Delsarte–Yudin and Cohn–Woo three-point bounds for 25 particles on the sphere S⁴ with the Yukawa repulsion exp(−3r)/r

N = 25 classical particles lie on the unit sphere in ℝ⁵, and r is the chord between two. The energy E sums exp(−3r)/r over all 300 pairs, and E₀ is its minimum.

Bounds are rounded outwards (lower ones down, upper ones up). The percentages that pairs and triples leave or close come from the printed bounds, and shares of the slack are rounded so that they add up.

Write exp(−3r)/r as f(t), with t = x·y = 1 − r²/2. The zonal polynomials of S⁴ are P₁ = t, P₂ = (5t² − 1)/4, P₃ = (7t³ − 3t)/4, P₄ = (21t⁴ − 14t² + 1)/8, P₅ = (33t⁵ − 30t³ + 5t)/8, … By the addition theorem, each structure factor S_k = 1 + (2/25) Σ_pairs P_k(t) is a sum of squares. For h = Σ c_k P_k,
E = 312.5 c₀ − 12.5 h(1) + Σ_pairs (f − h) + 12.5 Σ_(k≥1) c_k S_k,
so E₀ ≥ 312.5 c₀ − 12.5 h(1) if h ≤ f and c₁, c₂, … ≥ 0.

Where should h touch f? The uniform moments are ⟨t^j⟩ = 0, 1/5, 0, 3/35, 0, … If S₁ to S_m vanished, a particle's 24 partners would have Σ t^j = 25⟨t^j⟩ − 1 = −1, 4, −1, 8/7, −1, … up to j = m. Rule m, the Gauss or Radau quadrature for these sums, puts w partners at each root t of a polynomial. As f's derivatives are nonnegative, its Hermite interpolant there is an h ≤ f. Each has c_k ≥ 0, and proves E₀ ≥ 12.5 Σ w f. The last column is the rule's own 1 + Σ w P_(m+1)(t), which no real configuration can make negative. All entries are calculated from the unrounded t and w.
m | polynomial | t (w) | f(t) | lower bound | S_(m+1)
1 | 24t + 1 | −1/24 (24) | 0.009122 | 2.73 | −4.9
2 | (t + 1)(23t − 3) | −1 (3.65), 3/23 (20.35) | 0.001239, 0.01451 | 3.74 | −4.6
3 | 19t² + 4t − 3 | −0.516 (10.14), 0.306 (13.86) | 0.003092, 0.02475 | 4.678 | −0.79
4 | (t + 1)(21t² + 2t − 3) | −1 (0.63), −3/7 (10.72), 1/3 (12.66) | 0.001239, 0.003713, 0.02711 | 4.7957 | 1.1
At m = 5, 7t³ + 14t² + t − 2 has a root outside (−1, 1). Rule 4 has S₆ = 3.5, S₇ = −0.32, S₈ = 0.53, S₉ = 0.70, S₁₀ = 1.9. Imposing S_k ≥ 0 up to k = 18 gives 4.7988.

For an explicit h of degree 4, round the nodes to −1, −0.4, −0.4, 0.3, 0.3 (doubled where h is tangent). Calculated unrounded and shown to 6 decimals, f's divided differences are
order 0: 0.001239, 0.003947, 0.003947, 0.024285, 0.024285
order 1: 0.004513, 0.008486, 0.029055, 0.078921
order 2: 0.006622, 0.029383, 0.071238
order 3: 0.017509, 0.059792
order 4: 0.032526
h = 0.001239 + 0.004513(t + 1) + 0.006622(t + 1)(t + 0.4) + 0.017509(t + 1)(t + 0.4)² + 0.032526(t + 1)(t + 0.4)²(t − 0.3)
= 0.009641 + 0.026429t + 0.051798t² + 0.066298t³ + 0.032526t⁴
= 0.022789 + 0.054842 P₁ + 0.058786 P₂ + 0.037884 P₃ + 0.012391 P₄.
Here f − h = (t + 1)(t + 0.4)²(t − 0.3)² f⁽⁵⁾(ξ)/120 ≥ 0, h(1) = 0.186692 and E₀ ≥ 4.787.

Could real particles follow rule 4? Call its shells A, B, C. The polynomials ℓ_a = Σ ℓ_ak P_k that are 1 on shell a and 0 on the others are 0.075 + 0.125 P₁ + 1.05 P₂, 0.3063 − 1.5313 P₁ − 1.8375 P₂, 0.6188 + 1.4063 P₁ + 0.7875 P₂. Sums of their products would be uniform averages, so a pair in shell c, at t, would carry 25 Σ ℓ_ak ℓ_bk P_k(t)/n_k − ℓ_a(1)δ_bc − ℓ_b(1)δ_ac triangles with the other sides a and b, where n_k = 1, 5, 14 counts harmonics. The table uses the unrounded t and ℓ, and takes each triangle on one of its sides.
ab on c | Gram determinant | count
AA on A | −4 | −0.469
AB on A | −2.041 | 1.148
AC on A | −0.444 | −1.055
BB on A | −0.735 | −3.35
BC on A | −0.009 | 12.92
CC on A | −0.444 | 0.791
BB on B | 0.292 | 3.322
BC on B | 0.644 | 6.592
CC on B | 0.499 | 5.311
CC on C | 0.741 | 7.119
The count is negative for AA on A, AC on A and BB on A. The count is positive, although a negative determinant forbids the triangle, for AB on A, BC on A and CC on A.

For three distinct particles x, y, z let u = x·y, v = x·z, p = y·z − uv and q = (1 − u²)(1 − v²). The zonal polynomials of the azimuths about x become Q₀ = 1, Q₁ = p, Q₂ = (4p² − q)/3, Q₃ = 2p³ − pq, Q₄ = (16p⁴ − 12p²q + q²)/5, Q₅ = (16p⁵ − 16p³q + 3pq²)/3, … Averaged over triples, M_k[i, j] = 23⟨u^i v^j Q_k⟩ + ⟨u^(i+j) (1 − u²)^k⟩ is positive semidefinite, by the same addition theorem, and the Gram determinant requires q ≥ p². A semidefinite program adds this up to total degree D, and interval arithmetic verifies its bound.
D | moments | nearest shells t (w) with w > 0.06, uncertified | lower bound | seconds
8 | 40 | −1 (0.3), −0.86 (0.8), −0.41 (10.4), 0.3 (3.1), 0.35 (9.5) | 4.8127 | 0.2
10 | 66 | …, −0.81 (0.8), −0.45 (7.5), −0.27 (3.1), 0.34 (12.1), 0.54 (0.1) | 4.8292 | 0.99
12 | 101 | …, −0.7 (1.2), −0.49 (4.1), −0.32 (6), 0.12 (0.7), 0.35 (11.6) | 4.8347 | 4.2
14 | 146 | …, −0.62 (1.9), −0.39 (7.9), −0.18 (1), 0.2 (1.8), 0.36 (10.6) | 4.8393 | 8.9
16 | 203 | …, −0.44 (4.4), −0.31 (4.5), 0.03 (0.9), 0.3 (3.9), 0.37 (7.9) | 4.8422 | 24

The best of 1000 numerical descents has, numerically, 4 kinds of site (10 + 5 + 5 + 5), with t from −0.998 to 0.440. Its verified energy gives 4.8422 ≤ E₀ ≤ 4.8777. Pairs alone leave 1.6% of the upper bound. Triples close 17.6% of that at D = 8, 38.5% at D = 10, 45.5% at D = 12, 51.3% at D = 14 and 55.0% at D = 16, leaving 0.73%.

At D = 10 the gain over pairs (uncertified) falls to 83% without M₀, 18% without M₁, 48% without M₂ and 25% without M₃. It stays above 95% without any one of q ≥ p², M₄ and M₅. At D = 16, S₁ to S₈ are 0, 0.0010, 0, 0.069, 1.3, 2.7, 0.36, 0.55 in the relaxed optimum (where 0 means under 10⁻⁴) and 2.8×10⁻⁵, 0.0068, 0.024, 0.079, 1.4, 2.6, 0.33, 0.70 in the trial. On the trial, the certificate's slack comes from penalized triangles (29%), M₃ (23%), M₂ (20%), M₁ (11%), M₀ (8%), M₄ (7%) and smaller terms (2%). No pair's slack can exceed the gap, so interval bounds on it show that a ground state has every r ≥ 0.49.